Choosing operators to bound an observable: 6 electrons in 5 orbitals of the molecule C=C(O)SO

The molecule C₂H₄O₂S (SMILES C=C(O)SO, with its heavy atoms numbered from the left). Bond lengths in Å: C2–S 1.79; S–O5 1.64. We keep 6 electrons in 5 localized RHF/6-31G orbitals, and freeze the other 42. Filled in the mean field: 1 = σ(S–O5), 2 = σ(C2–S), 3 = p(S). Empty: 4 = σ*(S–O5), 5 = σ*(C2–S).

Let a_p and b_p remove an up and a down electron from orbital p, and E_pq = a_p†a_q + b_p†b_q. Then H = Σ h_pq E_pq + ½ Σ (pq|rs) (E_pq E_rs − δ_qr E_ps) is defined by these rounded integrals, with h_pq = h_qp and (pq|rs) = (qp|rs) = (rs|pq). Any others are set to zero. That can drop small repulsion integrals. With that and the rounding, this H is only a model of the active space. Energies are in millihartree.
h11 = −3005, h22 = −2839, h33 = −2397, h44 = −2181, h55 = −1993, h12 = −121, h13 = 3, h14 = −117, h15 = 40, h23 = 2, h24 = −40, h25 = 198, h34 = 1, h35 = −3, h45 = 49
(11|11) = 708, (11|22) = 333, (11|33) = 371, (11|44) = 567, (11|55) = 335, (22|22) = 618, (22|33) = 397, (22|44) = 355, (22|55) = 536, (33|33) = 476, (33|44) = 394, (33|55) = 377, (44|44) = 519, (44|55) = 352, (55|55) = 510
(12|12) = 10, (13|13) = 15, (14|14) = 154, (15|15) = 13, (23|23) = 28, (24|24) = 16, (25|25) = 133, (34|34) = 23, (35|35) = 20, (45|45) = 20
(11|12) = 20, (11|14) = −118, (11|15) = 17, (11|24) = 23, (11|25) = −64, (11|45) = −38, (22|12) = 4, (22|14) = 62, (22|15) = −29, (22|24) = 6, (22|25) = 46, (22|45) = −2, (33|12) = 9, (33|13) = −2, (33|14) = 70, (33|15) = −8, (33|25) = −72, (33|45) = 3, (44|12) = 10, (44|14) = −52, (44|15) = 13, (44|24) = 7, (44|25) = −69, (44|45) = −16, (55|14) = 50, (55|15) = −22, (55|24) = 4, (55|25) = 54, (55|45) = 2
(12|14) = 4, (12|15) = −7, (12|24) = 11, (12|25) = −13, (12|45) = −12, (13|23) = 6, (13|34) = 17, (13|35) = −5, (14|15) = −22, (14|24) = −6, (14|25) = −20, (14|45) = 20, (15|24) = −9, (15|25) = −6, (15|45) = 7, (23|34) = 5, (23|35) = −20, (24|45) = −16, (25|45) = 3, (34|35) = −4

E₀ is the lowest energy of this finite-basis H for 6 electrons with total spin 0. ⟨H⟩ is linear in the moments γ_pq = ⟨E_pq⟩ and Γ(pq|rs) = ⟨E_pq E_rs⟩ − δ_qr γ_ps, the spin-free one- and two-electron reduced density matrices (RDMs). As H is real, we can take the state to be real, with γ_pq = γ_qp and Γ(pq|rs) = Γ(rs|pq) = Γ(qp|sr). Minimizing ⟨H⟩ over all values of the moments that meet a chosen set of necessary conditions is a semidefinite program, and gives a lower bound (the variational 2-RDM method, or bootstrap).

Our operators are the excitations E_pq, the triplet excitations M_pq = √6 b_p†a_q, the singlet pairs S_pq = b_q a_p + b_p a_q, the triplet pairs T_pq = √6 a_q a_p, the hole pairs S† and T†, and c_p = √2 a_p and c†. The square roots only clear fractions. Averaging a state over all directions of its spin leaves γ and Γ unchanged, so we always do so, for trial states too. Then γ and Γ determine the averages of our operators' products. Normal ordering gives
⟨E_pq†E_rs⟩ = δ_pr γ_qs + Γ(qp|rs)
⟨S_pq†S_rs⟩ = Γ(pr|qs) + Γ(ps|qr)
For holes, add 2δ_pq w_rs + 2δ_rs w_pq − δ_ps w_rq − δ_rq w_ps to each Γ(pq|rs), where w = δ − γ.

The N-representability conditions that we impose are:
- Sum rules, two for the number of electrons and one for the total spin: Σ γ_pp = 6, Σ_r Γ(pq|rr) = 5γ_pq and Σ_r Γ(pr|rq) = −γ_pq.
- Box bounds: 0 ≤ γ_pp ≤ 2, 0 ≤ Γ(pp|qq) ≤ 4, and any other γ is within ±1 and Γ within ±2.
- ⟨A†A⟩ ≥ 0 for each single operator A above.
- The square O†O has ⟨O†O⟩ ≥ 0 for every real combination O of the operators in a chosen basis, so that their moment matrix ⟨A†B⟩ is positive semidefinite. It has a block for each type of operator, and the constant 1 counts as type E. Complete blocks give the P (S, T), Q (S†, T†) and G (E, M) conditions.

This H is small enough to diagonalize, so we do that first. To make a trial state, we take the main kets of the exact lowest state, and optimize and round their amplitudes. This trial state, which we don't normalize, gives an upper bound. In its kets, pq creates the singlet pair a_p†b_q† + a_q†b_p†, and pp creates a_p†b_p†.
ψ = 500|11 22 33⟩ − 48|22 33 44⟩ − 43|11 33 55⟩ − 12|11 22 44⟩ − 8|11 22 55⟩ + 6|22 33 45⟩ − 5|12 33 44⟩ − 4|11 33 44⟩ − 4|12 33 45⟩ − 4|12 33 55⟩ + 4|33 44 55⟩ + 3|11 22 35⟩ + 3|14 22 33⟩ − 3|22 33 55⟩ + 2|14 25 33⟩
Its energy is U ≈ −10410.850, and its correlation energy, counted from its first ket, is 29. The orbitals hold 1.98, 1.98, 2.00, 0.02 and 0.02 electrons. By the gap we mean U minus the lower bound, and by a gain or loss a rise or fall of the lower bound. We also solve with complete blocks beforehand, and use that bound and E₀ to judge our progress and decide when to stop.

We want to bound X = γ55 in the lowest state with this number and spin. It is the number of electrons in orbital 5, and is 0.016 in ψ. That lowest state has ⟨H⟩ ≤ U, so we add that to the conditions, and find the least and the greatest X that they allow. We start from 35 operators, add 2 by a greedy search for the energy's bound, and drop 3 that add little to it. That gives this basis:
Block M: all but M33
Block S†: S11†, S44†
Block T†: all but T23† and T35†

We first find the interval that complete blocks allow, so that we can stop if ours gets nearly as narrow. At each step we look for single operators or groups of up to three that would rule out the solution at either end, and shortlist them by cheap estimates that use ψ. We try each candidate by solving for both ends again, and keep the one that narrows the interval most per operator. Those that we show or work through are picked afterwards: the winner, the best for each end and for the energy, and a sample that favours the better ones. We give each with the lowest eigenvalue that its block would have at each end's solution, and with what it would gain for the energy's own lower bound. The ends are rounded outwards, and their rises and falls follow from the rounded ends. Choices are made before rounding, and ties or very near ties are broken arbitrarily. Gains, losses and computed bounds follow from the rounded gaps, so a very small gain or loss shows as zero. Moments, matrix entries, weights and other diagnostics are each rounded from unrounded values, so they can disagree in the last digits, or show as zero when small. Numbers are computed in floating point unless they are called proved. Proved bounds are also rounded outwards, and the proof rounds U up. By the minimizer we mean the optimal moments, taken near their analytic centre if they aren't unique.

Step 1. Now 0.0024 ≤ X ≤ 0.1500, and the gap is 17.44. We try 20 candidates, and show 6.
The solution with the greatest X has Γ(11|11) = 1.85 (1.98 in ψ). For A = S11†, B = S44† and C = S13†,
⟨A†A⟩ = 4 − 4γ11 + 2Γ(11|11) = 0.09718
⟨A†B⟩ = 2Γ(14|14) = −0.5933, ⟨B†B⟩ = 4 − 4γ44 + 2Γ(44|44) = 3.622
⟨A†C⟩ = −2γ13 + 2Γ(11|13) = −0.0008, ⟨B†C⟩ = 2Γ(14|34) = −0.016, ⟨C†C⟩ = 2 − γ11 − γ33 + Γ(11|33) + Γ(13|31) = 0.040
So O = A + 0.164B + 0.1C has ⟨O†O⟩ = −0.00029, against 0.020 in ψ.
add | eigenvalue at the least X | at the greatest | rise of the least X | fall of the greatest | gain for the energy
E25, E41, E52 | −0.0062 | −0.045 | 0.0007 | 0.0070 | 2.78
S13† | −0.000064 | −0.00029 | 0.0000 | 0.0000 | 0.01
S14† | −0.00080 | −0.10 | 0.0000 | 0.0359 | 1.51
S25† | −0.00022 | −0.060 | 0.0000 | 0.0131 | 0.55
S33† | −0.025 | −0.21 | 0.0001 | 0.0174 | 0.88
T35† | −0.000025 | −0.047 | 0.0000 | 0.0011 | 0.08
We keep S14†, which puts a singlet pair into σ(S–O5) and σ*(S–O5).

Step 2. Now 0.0024 ≤ X ≤ 0.1141, and the gap is 15.93. We try 21 candidates, and show 8.
The solution with the greatest X has Γ(33|33) = 1.87 (2.00 in ψ) and Γ(13|13) = −0.06 (0.00 in ψ; coefficient 15 in ⟨H⟩). For A = S33†, B = S11† and C = S44†,
⟨A†A⟩ = 4 − 4γ33 + 2Γ(33|33) = 0
⟨A†B⟩ = 2Γ(13|13) = −0.11, ⟨B†B⟩ = 4 − 4γ11 + 2Γ(11|11) = 0.09
⟨A†C⟩ = 2Γ(34|34) = −0.33, ⟨B†C⟩ = 2Γ(14|14) = −0.58, ⟨C†C⟩ = 4 − 4γ44 + 2Γ(44|44) = 3.69
So O = A + 0.9B + 0.2C has ⟨O†O⟩ = −0.32, against 0.035 in ψ.
add | at the least | at the greatest | rise | fall | energy
E14, E25, E52 | −0.0031 | −0.10 | 0.0002 | 0.0135 | 3.77
E25, E41 | −0.0041 | 0.012 | 0.0002 | 0.0000 | 0.52
E25, E41, E52 | −0.0065 | −0.054 | 0.0008 | 0.0090 | 3.65
S22† | −0.0083 | −0.056 | 0.0001 | 0.0041 | 0.35
S22†, S33†, S55† | −0.028 | −0.32 | 0.0004 | 0.0329 | 3.16
S33† | −0.025 | −0.18 | 0.0002 | 0.0070 | 0.52
S45† | −0.0012 | −0.026 | 0.0001 | 0.0061 | 1.09
S55† | 0 | −0.0085 | 0.0000 | 0.0013 | 0.12
We keep S22†, S33† and S55†.

Step 3. Now 0.0028 ≤ X ≤ 0.0812, and the gap is 12.77. We try 18 candidates, and show 7.
The solution with the greatest X has γ25 = 0.06 (0.00 in ψ; coefficient 396 in ⟨H⟩) and γ55 = 0.08 (0.02 in ψ). For A = S25†, B = S22† and C = S55†,
⟨A†A⟩ = 2 − γ22 − γ55 + Γ(22|55) + Γ(25|52) = 0
⟨A†B⟩ = −2γ25 + 2Γ(22|25) = 0.018, ⟨B†B⟩ = 4 − 4γ22 + 2Γ(22|22) = 0.101
⟨A†C⟩ = −2γ25 + 2Γ(25|55) = −0.182, ⟨B†C⟩ = 2Γ(25|25) = −0.61, ⟨C†C⟩ = 4 − 4γ55 + 2Γ(55|55) = 3.78
So O = A + 0.6B + 0.15C has ⟨O†O⟩ = −0.021, against 0.039 in ψ.
add | at the least | at the greatest | rise | fall | energy
E14, E25, E41 | −0.018 | −0.088 | 0.0010 | 0.0088 | 3.48
E14, E52 | 0.0095 | −0.044 | 0.0000 | 0.0019 | 1.54
E25, E41, E52 | −0.0093 | −0.077 | 0.0019 | 0.0108 | 4.81
S23† | −0.00034 | −0.017 | 0.0000 | 0.0002 | 0.00
S25† | −0.00012 | −0.019 | 0.0000 | 0.0046 | 0.23
S34† | −0.000010 | −0.0082 | 0.0000 | 0.0006 | 0.02
S35† | −0.000005 | −0.0069 | 0.0000 | 0.0001 | 0.00
We keep S25†, which puts a singlet pair into σ(C2–S) and σ*(C2–S).

Step 4. Now 0.0028 ≤ X ≤ 0.0766, and the gap is 12.54. We try 17 candidates, and show 5.
The solution with the greatest X has Γ(11|11) = 1.949 (1.979 in ψ) and Γ(14|14) = −0.27 (−0.19 in ψ; coefficient 154 in ⟨H⟩). For A = S11†, B = S34† and C = S44†,
⟨A†A⟩ = 4 − 4γ11 + 2Γ(11|11) = 0.073
⟨A†B⟩ = 2Γ(13|14) = −0.0117, ⟨B†B⟩ = 2 − γ33 − γ44 + Γ(33|44) + Γ(34|43) = 0.010
⟨A†C⟩ = 2Γ(14|14) = −0.535, ⟨B†C⟩ = −2γ34 + 2Γ(34|44) = 0.013, ⟨C†C⟩ = 4 − 4γ44 + 2Γ(44|44) = 3.90
So O = A + 0.6B + 0.13C has ⟨O†O⟩ = −0.0086, against 0.0058 in ψ.
add | at the least | at the greatest | rise | fall | energy
E14, E41, E52 | −0.0086 | −0.089 | 0.0011 | 0.0108 | 4.73
E25, E41, E52 | −0.0094 | −0.085 | 0.0019 | 0.0104 | 5.04
S12† | −0.00041 | −0.0032 | 0.0000 | 0.0006 | 0.31
S24† | −0.0012 | −0.0056 | 0.0000 | 0.0005 | 0.12
S34† | −0.000042 | −0.0070 | 0.0000 | 0.0006 | 0.02
We keep E25, E41 and E52.

Step 5. Now 0.0047 ≤ X ≤ 0.0662, and the gap is 7.50. We try 26 candidates, and show 5.
The solution with the greatest X has γ44 = 0.044 (0.021 in ψ) and γ55 = 0.07 (0.02 in ψ). For A = S14†, B = S25† and C = S24†,
⟨A†A⟩ = 2 − γ11 − γ44 + Γ(11|44) + Γ(14|41) = 0.0002
⟨A†B⟩ = Γ(12|45) + Γ(15|42) = −0.0001, ⟨B†B⟩ = 2 − γ22 − γ55 + Γ(22|55) + Γ(25|52) = 0.0004
⟨A†C⟩ = −γ12 + Γ(12|44) + Γ(14|42) = −0.0083, ⟨B†C⟩ = −γ45 + Γ(22|45) + Γ(24|52) = −0.0056, ⟨C†C⟩ = 2 − γ22 − γ44 + Γ(22|44) + Γ(24|42) = 0.044
So O = A + 0.7B + 0.3C has ⟨O†O⟩ = −0.0031, against 0.0022 in ψ.
add | at the least | at the greatest | rise | fall | energy
E14 | −0.0093 | −0.053 | 0.0003 | 0.0066 | 1.16
S24, S25 | −0.00054 | 0.0073 | 0.0001 | 0.0000 | 0.02
S15† | −0.0010 | −0.0078 | 0.0003 | 0.0032 | 0.63
S24† | −0.0015 | −0.0037 | 0.0001 | 0.0002 | 0.11
T35† | −0.0014 | −0.017 | 0.0001 | 0.0000 | 0.01
We keep E14, which moves an electron from σ*(S–O5) to σ(S–O5).

Step 6. Now 0.0050 ≤ X ≤ 0.0596, and the gap is 6.34. We try 24 candidates, and show 8.
The solution with the greatest X has Γ(11|11) = 1.952 (1.979 in ψ) and Γ(14|14) = −0.25 (−0.19 in ψ; coefficient 154 in ⟨H⟩). For A = S11†, B = S44† and C = S45†,
⟨A†A⟩ = 4 − 4γ11 + 2Γ(11|11) = 0.064
⟨A†B⟩ = 2Γ(14|14) = −0.497, ⟨B†B⟩ = 4 − 4γ44 + 2Γ(44|44) = 3.88
⟨A†C⟩ = 2Γ(14|15) = 0.154, ⟨B†C⟩ = −2γ45 + 2Γ(44|45) = 0.02, ⟨C†C⟩ = 2 − γ44 − γ55 + Γ(44|55) + Γ(45|54) = 1.96
So O = A + 0.13B − 0.1C has ⟨O†O⟩ = −0.011, against 0.016 in ψ.
add | at the least | at the greatest | rise | fall | energy
1 | −0.000017 | −0.00042 | 0.0000 | 0.0001 | 0.00
E22 | −0.000017 | −0.00017 | 0.0000 | 0.0000 | 0.00
E33 | −0.000018 | −0.00036 | 0.0000 | 0.0001 | 0.00
E44 | −0.000014 | −0.0015 | 0.0000 | 0.0002 | 0.05
E55 | −0.000044 | −0.0044 | 0.0001 | 0.0008 | 0.20
S22, S44, S55 | −0.0029 | −0.039 | 0.0001 | 0.0036 | 1.63
S45† | −0.0027 | −0.015 | 0.0003 | 0.0043 | 0.65
T15, T24, T25 | −0.0022 | 0.020 | 0.0002 | 0.0000 | 0.00
We keep S45†, which puts a singlet pair into σ*(S–O5) and σ*(C2–S).

Step 7. Now 0.0053 ≤ X ≤ 0.0553, and the gap is 5.69. We try 24 candidates, and show 9.
The solution with the greatest X has Γ(14|14) = −0.24 (−0.19 in ψ; coefficient 154 in ⟨H⟩), Γ(44|44) = 0.014 (0.020 in ψ), Γ(34|34) = −0.09 (−0.05 in ψ; coefficient 23 in ⟨H⟩), Γ(11|11) = 1.96, Γ(13|13) = 0.01 and Γ(33|33) = 1.99. For O = S44 + 0.1 S11 + 0.05 S33,
⟨O†O⟩ = 2Γ(44|44) + 0.02Γ(11|11) + 0.005Γ(33|33) + 0.4Γ(14|14) + 0.2Γ(34|34) + 0.02Γ(13|13) = 0.028 + 0.039 + 0.010 − 0.096 − 0.018 + 0.000 = −0.037, against 0.0041 in ψ.
add | at the least | at the greatest | rise | fall | energy
E15 | −0.000018 | −0.0061 | 0.0000 | 0.0003 | 0.01
E33 | −0.000014 | −0.00029 | 0.0000 | 0.0000 | 0.01
E42 | −0.000003 | −0.00062 | 0.0000 | 0.0001 | 0.03
E44 | −0.000069 | −0.0020 | 0.0000 | 0.0003 | 0.10
S11, S33, S44 | −0.0015 | −0.040 | 0.0000 | 0.0049 | 1.31
S22, S55 | −0.0034 | −0.035 | 0.0002 | 0.0026 | 1.42
S12† | −0.0042 | −0.0057 | 0.0002 | 0.0000 | 0.11
S15† | −0.00040 | −0.0057 | 0.0001 | 0.0009 | 0.15
S24† | −0.00090 | −0.0042 | 0.0000 | 0.0005 | 0.07
We keep S11, S33 and S44.

Step 8. Now 0.0053 ≤ X ≤ 0.0504, and the gap is 4.38. We try 24 candidates, and show 10.
The solution with the greatest X has Γ(25|25) = −0.270 (−0.17 in ψ; coefficient 133 in ⟨H⟩), Γ(45|45) = −0.012 (0.004 in ψ; coefficient 20 in ⟨H⟩), Γ(24|24) = −0.059 (−0.02 in ψ; coefficient 16 in ⟨H⟩), Γ(11|11) = 1.97, Γ(12|12) = 0.01, Γ(14|14) = −0.21, Γ(15|15) = −0.02, Γ(22|22) = 1.95, Γ(44|44) = 0.026 and Γ(55|55) = 0.032. For O = S55 + 0.9 S44 + 0.2 S22 + 0.1 S11,
⟨O†O⟩ = 2Γ(55|55) + 1.62Γ(44|44) + 0.08Γ(22|22) + 0.02Γ(11|11) + 3.6Γ(45|45) + 0.8Γ(25|25) + 0.4Γ(15|15) + 0.72Γ(24|24) + 0.36Γ(14|14) + 0.08Γ(12|12) = 0.302 (diagonal) − 0.384 (cross terms) = −0.082, against 0.054 in ψ.
add | at the least | at the greatest | rise | fall | energy
E12, E45 | −0.00053 | −0.0028 | 0.0001 | 0.0004 | 0.02
E44 | −0.000082 | −0.00045 | 0.0000 | 0.0001 | 0.03
E55 | −0.000057 | −0.0033 | 0.0001 | 0.0007 | 0.09
S12 | −0.0018 | −0.0057 | 0.0001 | 0.0011 | 0.20
S14 | −0.00019 | −0.0045 | 0.0000 | 0.0006 | 0.08
S22 | −0.0011 | −0.0033 | 0.0001 | 0.0008 | 0.15
S22, S55 | −0.014 | −0.059 | 0.0007 | 0.0058 | 1.08
S12† | −0.0046 | −0.011 | 0.0003 | 0.0005 | 0.30
S15† | −0.00046 | −0.0035 | 0.0002 | 0.0018 | 0.33
S24† | −0.0011 | −0.011 | 0.0001 | 0.0009 | 0.16
We keep S22 and S55.

Step 9. Now 0.0060 ≤ X ≤ 0.0446, and the gap is 3.30. We try 26 candidates, and show 7.
The solution with the greatest X has Γ(44|45) = 0.0037 (−0.002 in ψ; coefficient −32 in ⟨H⟩), Γ(14|14) = −0.202 (−0.190 in ψ; coefficient 154 in ⟨H⟩), Γ(14|15) = 0.044 (0.024 in ψ; coefficient −44 in ⟨H⟩), Γ(11|11) = 1.97, Γ(44|44) = 0.0228, Γ(44|55) = 0.028 and Γ(45|54) = −0.006. For O = S44 − 0.6 S45 + 0.1 S11,
⟨O†O⟩ = 2Γ(44|44) + 0.36[Γ(44|55) + Γ(45|54)] + 0.02Γ(11|11) − 2.4Γ(44|45) + 0.4Γ(14|14) − 0.24Γ(14|15) = 0.0456 + 0.0079 + 0.0394 − 0.0089 − 0.0808 − 0.0106 = −0.0074, against 0.0028 in ψ.
add | at the least | at the greatest | rise | fall | energy
E12, E21, E45 | −0.0025 | −0.0046 | 0.0001 | 0.0002 | 0.12
E44 | −0.000079 | −0.00025 | 0.0000 | 0.0000 | 0.00
S12 | −0.0026 | −0.010 | 0.0002 | 0.0020 | 0.31
S12, S14, S45 | −0.0045 | −0.013 | 0.0005 | 0.0041 | 0.57
S12, S25, S45 | −0.0030 | −0.016 | 0.0005 | 0.0049 | 0.67
S45 | −0.0020 | −0.011 | 0.0000 | 0.0026 | 0.24
S12† | −0.0056 | −0.0074 | 0.0003 | 0.0003 | 0.23
We keep S45, which takes a singlet pair from σ*(S–O5) and σ*(C2–S).

Step 10. Now 0.0060 ≤ X ≤ 0.0420, and the gap is 3.06. We try 23 candidates, and show 6.
The solution with the greatest X has Γ(13|53) = 0.0035 (0.0000 in ψ; coefficient −10 in ⟨H⟩) and γ55 = 0.042 (0.016 in ψ). For A = S33†, B = S15†, C = S11† and D = S55†,
⟨A†A⟩ = 4 − 4γ33 + 2Γ(33|33) = 0.0081
⟨A†B⟩ = 2Γ(13|53) = 0.0070, ⟨B†B⟩ = 2 − γ11 − γ55 + Γ(11|55) + Γ(15|51) = 0.017
⟨A†C⟩ = 2Γ(13|13) = 0.0140, ⟨B†C⟩ = −2γ15 + 2Γ(11|15) = −0.004, ⟨C†C⟩ = 4 − 4γ11 + 2Γ(11|11) = 0.043
⟨A†D⟩ = 2Γ(35|35) = −0.124, ⟨B†D⟩ = −2γ15 + 2Γ(15|55) = 0.01, ⟨C†D⟩ = 2Γ(15|15) = −0.04, ⟨D†D⟩ = 4 − 4γ55 + 2Γ(55|55) = 3.90
So O = A − 0.4B − 0.3C + 0.03D has ⟨O†O⟩ = −0.0037, against 0.0042 in ψ.
add | at the least | at the greatest | rise | fall | energy
E15 | −0.000095 | −0.0018 | 0.0000 | 0.0005 | 0.08
E21 | −0.000047 | −0.00022 | 0.0001 | 0.0001 | 0.03
E24 | −0.00016 | −0.0039 | 0.0001 | 0.0007 | 0.08
S12 | −0.0025 | −0.0082 | 0.0004 | 0.0011 | 0.24
S14 | −0.0050 | −0.0029 | 0.0001 | 0.0004 | 0.09
S15† | −0.00068 | −0.0053 | 0.0003 | 0.0016 | 0.28
We keep S15†, which puts a singlet pair into σ(S–O5) and σ*(C2–S).

Step 11. Now 0.0063 ≤ X ≤ 0.0404, and the gap is 2.776. We try 24 candidates, and show 8.
The solution with the least X has γ55 = 0.006 (0.016 in ψ). For A = E25, B = E45, C = E52 and D = E41,
⟨A†A⟩ = γ55 + Γ(25|52) = 0.00619
⟨A†B⟩ = Γ(25|54) = 0.00066, ⟨B†B⟩ = γ55 + Γ(45|54) = 0.0031
⟨A†C⟩ = Γ(25|25) = −0.1016, ⟨B†C⟩ = Γ(25|45) = 0.0010, ⟨C†C⟩ = γ22 + Γ(25|52) = 1.993
⟨A†D⟩ = Γ(14|25) = 0.0451, ⟨B†D⟩ = γ15 + Γ(14|45) = −0.003, ⟨C†D⟩ = Γ(14|52) = −0.007, ⟨D†D⟩ = γ11 + Γ(14|41) = 1.98
So O = A − 0.2B + 0.05C − 0.02D has ⟨O†O⟩ = −0.00017, against 0.0034 in ψ.
add | at the least | at the greatest | rise | fall | energy
E12, E45, E54 | −0.0030 | −0.0064 | 0.0002 | 0.0004 | 0.110
E42 | −0.000026 | −0.0013 | 0.0000 | 0.0007 | 0.040
E45 | −0.00018 | −0.00038 | 0.0000 | 0.0001 | 0.003
S12 | −0.0027 | −0.0072 | 0.0003 | 0.0010 | 0.227
S25 | −0.0012 | −0.010 | 0.0001 | 0.0015 | 0.199
S24† | −0.0021 | −0.0069 | 0.0001 | 0.0008 | 0.128
T23† | −0.0045 | −0.010 | 0.0003 | 0.0005 | 0.214
T35† | −0.00069 | −0.0080 | 0.0000 | 0.0001 | 0.001
We keep S25, which takes a singlet pair from σ(C2–S) and σ*(C2–S).

We have added 18 operators. We stop here to keep the program small. A greedy search for the energy's bound, in which we allow larger groups, would have added E11, E12, E14, E21, E22, E25, E41, E44, E52, E54, E55, S12†, S14†, S15†, S22†, S33†, S45† and S55† instead.
basis | least X | greatest X | energy's gap
chosen for X | 0.006 | 0.039 | 2.577
chosen for the energy | 0.006 | 0.040 | 2.440
complete | 0.009 | 0.029 | 1.023

For a proof, we bound H + fX from below with our basis, where 1/|f| is about the multiplier of the energy condition at each end. The certificates, rounded to rational numbers and verified in exact arithmetic, prove that in every state with this number and spin:
⟨H⟩ + 580X ≥ −10407.13, so ⟨H⟩ ≤ −10410.85 gives X ≥ 0.006.
⟨H⟩ − 210X ≥ −10419.01, so ⟨H⟩ ≤ −10410.85 gives X ≤ 0.039.
So we have proved 0.006 ≤ X ≤ 0.039 in the lowest state of this H with this number and spin. The exact state from our earlier diagonalization has X ≈ 0.017.